The hyperfine ground state of a quantum dot with 206 nuclei

A spin 1/2, S₁, has H = Σ A S₁·I (model values, MHz) with 6 × ⁷⁵As (I = 3/2, A = 5), 100 × ⁷⁵As (I = 3/2, A = 2) and 100 × ⁷¹Ga (I = 3/2, A = 1). Bound the lowest energy E₀.

Bounds are rounded outwards (lower ones down, upper ones up), term by term in the sums for δ and for the coupled state. Errors come from the printed bounds.

E₀ is at least the sum of the minima of H's parts, and for spins a ≤ b a dot product lies between −a(b+1) and ab. Nucleus by nucleus, E₀ ≥ −6×5×(1/2)×(3/2 + 1) − 100×2×(1/2)×(3/2 + 1) − 100×1×(1/2)×(3/2 + 1) = −412.5.

Call the groups' total spins S₂ to S₄. A star of bonds has no sign problem, so by Perron–Frobenius the ground state has each at its largest size, K = 6×3/2 = 9 for S₂, 100×3/2 = 150 for S₃ and 100×3/2 = 150 for S₄. Lieb–Mattis gives its total spin, S = |9 + 150 + 150 − 1/2| = 617/2. The collinear state gives E₀ ≤ −(1/2)×(5×9 + 2×150 + 1×150) = −247.5, and group by group E₀ ≥ −5×(1/2)×(9 + 1) − 2×(1/2)×(150 + 1) − 1×(1/2)×(150 + 1) = −251.5.

Slice the couplings into nested layers, each with one coupling to a sum of spins S(…):
  3 S₁·S₂ ≥ −3×(1/2)×(9 + 1) = −15
  S₁·S(2,3) ≥ −1×(1/2)×(159 + 1) = −80
  S₁·S(2,3,4) ≥ −1×(1/2)×(309 + 1) = −155
So E₀ ≥ −250.

For spin 1/2 and A > 0 the ground state has every group up and the central spin down, mixed with single flip-flops. Its energy is −ΣAK/2 − δ, where the secular equation reads δ = Σ A²K/(2ΣAK + 2δ − A). Here 2ΣAK = 990 and A²K = 5²×9 = 225, 2²×150 = 600, 1²×150 = 150. The right side falls with δ, so upper and lower bounds alternate, starting from half the largest A:
  δ ≤ 2.5 gives δ ≥ 225/990 + 600/993 + 150/994 ≥ 0.2272 + 0.6042 + 0.1509 = 0.9823
  δ ≥ 0.9823 gives δ ≤ 225/986.9646 + 600/989.9646 + 150/990.9646 ≤ 0.228 + 0.6061 + 0.1514 = 0.9855
So E₀ ≥ −(990/4 + 0.9855) = −248.4855, and E₀ ≤ −248.4823.

From above, couple spins of sizes a and b to c (a ⊗ b → c), step by step. In a coupled state Sᵢ acts as gᵢS(X) (projection theorem), with g = 1 at first. Joining X to Y adds the energy G times the product S(X)·S(Y), where G = Σ A gᵢgⱼ over the bonds between them:
  Align S(2,3,4) to 309: g = 3/103 for spin 9 and 50/103 for spin 150.
  S₁ with S(2,3,4), 1/2 ⊗ 309 → 617/2: product (95480.75 − 0.75 − 95790)/2 = −155, G = 5×(3/103) + 2×(50/103) + 1×(50/103) = 165/103, energy < −248.30.
So E₀ ≤ −248.30, with S = 617/2.

Diagonalizing 4 states certifies −248.48542 ≤ E₀ ≤ −248.48541 MHz. Measured from the upper end, and relative to the 0.98541 that it gains below the collinear state, the errors are 16644% for nuclei, 306% for groups, 154% for layers, <0.01% for δ's lower bound on E₀ and 19% for the coupled state. At total Sᶻ = 617/2, ⟨Sᶻ⟩ ≈ −0.498 for S₁, 9.000 for S₂, 149.999 for S₃ and 150.000 for S₄, which add up to it apart from rounding.